Moment hierarchy for the spin-1/2 Heisenberg model on the bilayer honeycomb lattice, J = (1, 0.3)

Spins 1/2 sit on the infinite bilayer honeycomb lattice. Its 2D cell has four sites (A1 to A4), and A2(−1,0) is A2 shifted by (−1,0) cells. Each cell's eight bonds form two symmetry classes:
class 1, J₁ = 1: A1–A2, A1–A2(−1,0), A1–A2(0,−1), A3–A4, A3–A4(1,0), A3–A4(0,1) (in a layer, making separate nets)
class 2, J₂ = 0.3: A1–A4, A2–A3 (rungs, making dimers)
H = Σ J Sᵢ·Sⱼ counts each bond once, with ħ = 1. Bound the ground-state energy per site, e.

Bounds and proved ranges are rounded outwards (lower ends down, upper ends up), and a tiny safety margin can shift even round values. Gaps and percentages come from the printed numbers.

Let c₁, c₂ be the means of ⟨S·S⟩ over each class. Then e = 1.5 c₁ + 0.15 c₂. Squares give a first bound. Their four-spin terms cancel by S×S = iS, and an unbonded pair is given its extreme S·S.
Let S be A1's spin, and L₁ the sum over A2, A2(−1,0), A2(0,−1) and L₂ the spin of A4. For U = −2.59 S − 0.5 L₁ − 0.13 L₂ + iS×(L₁ + 0.25 L₂) and V = 1.29 + S·(L₁ + 0.25 L₂),
  0 ≤ U†·U + V² = 6.695175 + 8.35 S·L₁ + 2.4859 S·L₂ + L₁² + 0.505 L₁·L₂ + 0.063775 L₂².
On average S·L₁ = 3c₁, S·L₂ = c₂, L₁² ≤ 3.75, L₁·L₂ ≤ 0.75 and L₂² = 0.75, so 25.05 c₁ + 2.4859 c₂ ≥ −1739481/160000.
Multiplying by 0.05988 gives e ≥ −0.65101 + R, with the remainder R = 0.000006 c₁ + 0.00115 c₂ (rounded away from zero). Since c₁ ≥ −3/4 and c₂ ≥ −3/4, R ≥ −0.00087. So e ≥ −0.6519.

Any state bounds e from above. These repeat a unit along the given cell vectors, perhaps with commuting or disjoint gates on top, so that interval arithmetic can evaluate them on the infinite lattice.
optimized unit | repeated by | e ≤
four unentangled spins | (1,0) (0,1) | −0.4125 + 10⁻⁶
four spins with 8 commuting gates exp(−iθSᶻSᶻ), one a bond, in local axes | (1,0) (0,1) | −0.5472
two 10-site clusters | (2,−3) (1,1) | −0.5243
two 10-site clusters joined by five 4-site gates | (2,−3) (1,1) | −0.5586

The matrix ⟨P†Q⟩ over any list of operators is positive semidefinite in every state. A ground state averaged over symmetries keeps its energy, so entries can be equated under translations and 24 point operations, and many vanish or coincide by spin symmetries and time reversal. Optimizing over the remaining entries, or moments, is a semidefinite program, whose dual certificate is verified in interval arithmetic. The list is centred on A1, with 1 included, and reach is the sum of an operator's sites' distances from the centre, in bonds. For example, with A1, A2, A4 as sites 0 to 2, the matrix's real part, summed over components, includes
P \ Q | S₀ | S₁ | S₂ | iS₀×S₁ | iS₀×S₂
S₀ | 3/4 | c₁ | c₂ | −c₁ | −c₂
S₁ | c₁ | 3/4 | ⟨S₁·S₂⟩ | c₁ | 0
S₂ | c₂ | ⟨S₁·S₂⟩ | 3/4 | 0 | c₂
iS₀×S₁ | −c₁ | c₁ | 0 | 3/8 − (1/2)c₁ | (1/2)⟨S₁·S₂⟩
iS₀×S₂ | −c₂ | 0 | c₂ | (1/2)⟨S₁·S₂⟩ | 3/8 − (1/2)c₂

rung | operators added (how many) | moments | e ≥ | relative gap to −0.5586 | uncertified c₁, c₂ | seconds
1 | Sᵢ to reach 1 (5) | 4 | −1.2376 | 122% | −0.75, −0.75 | <0.1
2 | Sᵢ to reach 6 (110) | 69 | −1.2376 | 122% | −0.75, −0.75 | 0.1
3 | Sᵢ·Sⱼ on bonds to reach 11 (184) | 247 | −0.8303 | 49% | −0.51, −0.39 | 0.7
4 | Sᵢ×Sⱼ on bonds to reach 7 (76) | 394 | −0.6036 | 8.1% | −0.38, −0.19 | 1
5 | rank-2 SᵢSⱼ on bonds to reach 9 (124) | 488 | −0.6036 | 8.1% | −0.38, −0.19 | 2
6 | products of spins two steps apart to reach 2 (45) | 923 | −0.5965 | 6.8% | −0.38, −0.18 | 3
7 | three-spin products to reach 4 (84) | 1346 | −0.5882 | 5.3% | −0.37, −0.20 | 6
8 | Sᵢ·Sⱼ on bonds to reach 15 (340); Sᵢ×Sⱼ on bonds to reach 13 (256); rank-2 SᵢSⱼ on bonds to reach 15 (340); products of spins two steps apart to reach 4 (162); three-spin products to reach 5 (132) | 3284 | −0.5841 | 4.6% | −0.37, −0.20 | 76
Rank 2 is the symmetric traceless part of the tensor product, and pairs two steps apart get all three products. Three-spin products live on connected triples, as Sᵢ(Sⱼ·Sₖ) and Sᵢ·(Sⱼ×Sₖ). The levels of a three-arm star require 3c₁ ≥ −1.25, but rungs 1, 2 and 3 have −2.25, −2.25 and −1.53. Rung 4 has −1.14.

Starting from rung 7's −0.5882, each group of operators is either dropped or extended by one shell, and the extensions' gains were used to choose rung 8:
operators | e ≥ if dropped | next reach (how many) | moments | e ≥ if extended
Sᵢ | −0.5955 | 7 (149) | 1507 | −0.5881
Sᵢ·Sⱼ on bonds | −0.5884 | 13 (256) | 1476 | −0.5881
Sᵢ×Sⱼ on bonds | −0.5979 | 9 (124) | 1346 | −0.5876
rank-2 SᵢSⱼ on bonds | −0.5882 | 11 (184) | 1564 | −0.5882
products of spins two steps apart | −0.5903 | 4 (162) | 1746 | −0.5864
three-spin products | −0.5965 | 5 (132) | 1750 | −0.5880
Dropping Sᵢ×Sⱼ on bonds costs most, 0.0097 or 33% of that rung's gap. Of the extensions that were run, that of products of spins two steps apart gains most, 0.0018 or 6.1% of that rung's gap. Adding Sᵢ·Sⱼ on bonds gained 0.4073 at first, but only 0.0002 of that is lost by dropping them now.

Rung 8 raises the −0.6519 worked out above to −0.5841, with a separate certificate that isn't printed. So −0.5841 ≤ e ≤ −0.5586, which is 0.1461 to 0.1716 below the unentangled state's −0.4125. Quantum Monte Carlo on 896 sites at temperature 1/40 gives an uncertified −0.5672 ± 0.0001, 66% of the way from the lower bound to the upper. Minimizing and maximizing a mean under rung 7 and e ≤ −0.5586 bounds it too.
symmetry-averaged mean | rung 8, uncertified | best trial state | proved range
c₁ | −0.370 | −0.356 | −0.380 to −0.335
c₂ | −0.196 | −0.159 | −0.370 to 0.063
S·S on A1–A3 (2 steps) | 0.164 | not run | −0.075 to 0.233
S·S on A1–A1(1,0) (2 steps) | 0.189 | not run | 0.110 to 0.234
S·S on A1–A2(1,−1) (3 steps) | −0.182 | not run | −0.285 to −0.037
S·S on A1–A4(1,0) (3 steps) | −0.158 | not run | −0.256 to 0.094
S·S on A1–A3(1,−1) (4 steps) | 0.160 | not run | not run

At other values of the spin S, rung 7 and a state with commuting gates, its repeating unit and angles chosen afresh for each row, give these bounds, beside the rung's uncertified means, all divided by S²:
S | e/S² ≥ | e/S² ≤ | relative gap | c₁ | c₂ | S·S on A1–A3
1 | −1.9752 | −1.9018 | 3.9% | −1.23 | −0.90 | 0.81
3/2 | −1.8589 | −1.8139 | 2.5% | −1.14 | −0.94 | 0.88
2 | −1.8037 | −1.7715 | 1.8% | −1.11 | −0.96 | 0.91
5/2 | −1.7715 | −1.7465 | 1.4% | −1.08 | −0.97 | 0.93
3 | −1.7505 | −1.7300 | 1.2% | −1.07 | −0.97 | 0.94